Free energy of a mixed-spin Heisenberg cluster of five sites

Quantum spins a, c of size 1/2 and b, d, e of size 5/2 have H = ΣJ S·S′ = a·b + b·d + b·e + c·d + c·e + d·e. With ħ and Boltzmann's constant 1, bound F = −T ln Z at T = 5.

Bounds are rounded outwards (lower ones down, upper ones up), and the gaps between them come from the printed numbers.

There are 2² × 6³ = 864 states. With X = S(S + 1) = 3/4 and 35/4, the means mₙ of Hⁿ over them are m₁ = 0, m₂ = ΣJ²XX′/3 = (3×(3/4)×(35/4) + 3×(35/4)²)/3 = 665/8 and, with two triangles, bde and cde, m₃ = (2/3)ΣΠ(JX) − ΣJ³XX′/6 = (2/3)(42875/64 + 3675/64) − (1995/8)/6 = 1330/3. Exact integer traces give the next ones as 280735/16, 123645515/576, 269952725/48.

Adding angular momenta, a·b ≥ −7/4, (b·d + b·e + d·e) ≥ −51/4 and c·(d + e) ≥ −3, so H ≥ −35/2. Parallel spins give the ceiling 45/2.

Z/864 is the mean over the spectrum of φ(x) = exp(−(1/5)x), whose derivatives alternate in sign. A Gauss, Radau or Lobatto rule replaces the spectrum by a few weighted nodes with the same first K moments. It fixes none, one or both of those two ends as nodes, and the others are the roots of an orthogonal polynomial. By Hermite's remainder it overestimates Z if it has a node at −35/2, and otherwise underestimates it.
K = 2: Radau gives (19/89) φ(−35/2) + (70/89) φ(19/4) ≈ 7.070 + 0.304, so F ≥ −43.798.
   Radau gives (810/943) φ(−133/36) + (133/943) φ(45/2) ≈ 1.798 + 0.002, so F ≤ −36.746.
K = 3: Lobatto gives 0.11648 φ(−35/2) + 0.7898 φ(−19/213) + 0.09372 φ(45/2) ≈ 3.857 + 0.804 + 0.001, so F ≥ −41.506.
   Gauss, from the roots of 24x² − 128x − 1995, gives 0.64036 φ(−6.8326) + 0.3596 φ(12.17) ≈ 2.511 + 0.032, so F ≤ −38.474.
K = 4: Radau, from the roots of 7068x² − 76590x − 402781, gives 0.05955 φ(−35/2) + 0.6883 φ(−3.874) + 0.2521 φ(14.71) ≈ 1.972 + 1.494 + 0.013, so F ≥ −40.042.
   Radau, from the roots of 331740x² + 681042x − 18523309, gives 0.49018 φ(−8.5690) + 0.4549 φ(6.516) + 0.05495 φ(45/2) ≈ 2.7205 + 0.1236 + 0.0006, so F ≤ −39.035.
K = 5: Lobatto, from the roots of x² − 2.827x − 56.27, gives 0.033047 φ(−35/2) + 0.5738 φ(−6.220) + 0.3493 φ(9.047) + 0.04389 φ(45/2) ≈ 1.0944 + 1.9908 + 0.0572 + 0.0005, so F ≥ −39.534.
   Gauss, from the roots of x³ − 10.1831x² − 156.769x + 403.138, gives 0.36932 φ(−9.8609) + 0.4889 φ(2.305) + 0.1418 φ(17.74) ≈ 2.6541 + 0.3083 + 0.0041, so F ≤ −39.244.
K = 6: Radau, from the roots of x³ − 16.3986x² − 89.4170x + 757.337, gives 0.0201584 φ(−35/2) + 0.47601 φ(−7.7497) + 0.3992 φ(5.142) + 0.10467 φ(19.01) ≈ 0.6676 + 2.2426 + 0.1427 + 0.0023, so F ≥ −39.393.
   Radau, from the roots of x³ + 0.0188116x² − 135.825x − 166.505, gives 0.263529 φ(−10.9949) + 0.4793 φ(−1.240) + 0.2231 φ(12.22) + 0.03404 φ(45/2) ≈ 2.3759 + 0.6142 + 0.0194 + 0.0004, so F ≤ −39.317.

Twenty traces took 0.2 s. Gaps are relative to −T ln 864 − F, which is 5.53 at the last row's midpoint, and K = 11 is skipped.
K | F ≥ | F ≤ | gap
6 | −39.393 | −39.317 | 1.4%
7 | −39.351 | −39.334 | 0.31%
8 | −39.3433 | −39.3397 | 0.065%
9 | −39.34129 | −39.34066 | 0.011%
10 | −39.34100 | −39.34088 | 0.0022%
12 | −39.3409260 | −39.3409235 | 4.5×10⁻⁵%
For the lower bound at K = 6, the bond-by-bond floor −63/2 gives −39.575, and the floor −15.97 from a certified diagonalization gives −39.380.

The susceptibility has χT = tr M²e^(−H/T)/Z, with M = ΣSᶻ. The same rules bound that trace, on the spectrum weighted by M², and it is divided by the opposite bound on Z. The mean of M² over all states is ΣX/3 = 37/4, that of M²H is (2/9)ΣJXX′ = 665/12, and higher powers of H give 105455/96, 1544795/96, 61294765/192, 13714161055/2304. With K = 12:
T | F ≥ | F ≤ | χT ≥ | χT ≤
20 | −137.116 | −137.115 | 6.904 | 6.905
10 | −71.005 | −71.004 | 5.333 | 5.334
5 | −39.341 | −39.340 | 3.601 | 3.602
5/2 | −24.938 | −24.936 | 2.196 | 2.201
5/4 | −19.10 | −18.95 | 1.08 | 1.51